Delsarte–Yudin bounds for 48 pure states on ℂP⁴ with the logarithmic repulsion −ln r

N = 48 pure states of a system with 5 levels act as classical particles. Unit vectors x and y have the distance r = √(1 − |⟨x,y⟩|²). The energy E sums −ln r over all 1128 pairs, and E₀ is its minimum.

Bounds are rounded outwards (lower ones down, upper ones up). Gaps come from the printed bounds.

With t = |⟨x,y⟩|², a pair has f(t) = −½ ln(1 − t). The zonal polynomials of ℂP⁴ are P₁ = (5t − 1)/4, P₂ = (21t² − 12t + 1)/10, P₃ = (84t³ − 84t² + 21t − 1)/20, P₄ = (330t⁴ − 480t³ + 216t² − 32t + 1)/35, … By the addition theorem, each structure factor S_k = 1 + (1/24) Σ_pairs P_k(t) is a sum of squares. For h = Σ c_k P_k,
E = 1152 c₀ − 24 h(1) + Σ_pairs (f − h) + 24 Σ_(k≥1) c_k S_k,
so E₀ ≥ 1152 c₀ − 24 h(1) if h ≤ f and c₁, c₂, … ≥ 0.

Where should h touch f? The uniform moments are ⟨t^j⟩ = 1/5, 1/15, 1/35, … If S₁ to S_m vanished, a particle's 47 partners would have Σ t^j = 48⟨t^j⟩ − 1 = 43/5, 11/5, 13/35, … up to j = m. Rule m, the Gauss or Radau quadrature for these sums, puts w partners at each root t of a polynomial. As f's derivatives are nonnegative, its Hermite interpolant there is an h ≤ f. Each has c_k ≥ 0, and proves E₀ ≥ 24 Σ w f. The last column is the rule's own 1 + Σ w P_(m+1)(t), which no real configuration can make negative. All entries are calculated from the unrounded t and w.
m | polynomial | t (w) | f(t) | lower bound | S_(m+1)
1 | 235t − 43 | 0.183 (47) | 0.1010 | 113.97 | −1.3
2 | t(43t − 11) | 0 (13.38), 0.256 (33.62) | 0, 0.1477 | 119.195 | 0.80
At m = 3, 161t² + 8t − 9 has a root outside (0, 1). Rule 2 has S₄ = 1.7, S₅ = 0.46, S₆ = 1.2, S₇ = 0.97, S₈ = 1.0, and nothing negative up to k = 14, so by duality those degrees add nothing.

For an explicit h of degree 2, round the nodes to 0, 0.25, 0.25 (doubled where h is tangent). Calculated unrounded and shown to 6 decimals, f's divided differences are
order 0: 0, 0.143841, 0.143841
order 1: 0.575364, 0.666667
order 2: 0.36521
h = 0.575364t + 0.36521t(t − 0.25)
= 0.484062t + 0.36521t²
= 0.12116 + 0.554202 P₁ + 0.17391 P₂.
Here f − h = t(t − 0.25)² f⁽³⁾(ξ)/6 ≥ 0, h(1) = 0.849272 and E₀ ≥ 119.19.

The best of 1000 numerical descents has, numerically, 10 kinds of site, with t from 0 to 0.389. Its verified energy gives 119.195 ≤ E₀ ≤ 119.406. Random positions average 141.00, so the correlation energy (the amount that the upper bound saves) is 21.59. Relative to the correlation energy, the gap is 25% at degree 1 and 0.98% at 2.

Of the remaining gap of 0.211, Σ (f − h) supplies 74.3% (all shares are uncertified, and from unrounded values). Here the trial's pairs are assigned to the relaxed optimum's nearest shell in t:
r | partners, relaxed | partners, trial | share of gap
0.863 | 33.6 | 33.38 | 56.9%
1.000 | 13.4 | 13.63 | 17.4%
The S_k supply 25.7%. Forbidding P_k at degree 2 adds the last column to the relative gap. A 0 means zero within the solvers' tolerance.
k | c_k | relaxed S_k | trial S_k | share of gap | loss
1 | 0.555 | 0 | 2.4×10⁻⁵ | 0.2% | 552%
2 | 0.176 | 0 | 0.013 | 25.5% | 24%

No slack term can exceed the gap, so a ground state has every r ≥ 0.42 (by interval bounds on the last f − h; the trial's least is 0.782) and S₁ ≤ 0.211/(24c₁) ≤ 0.016.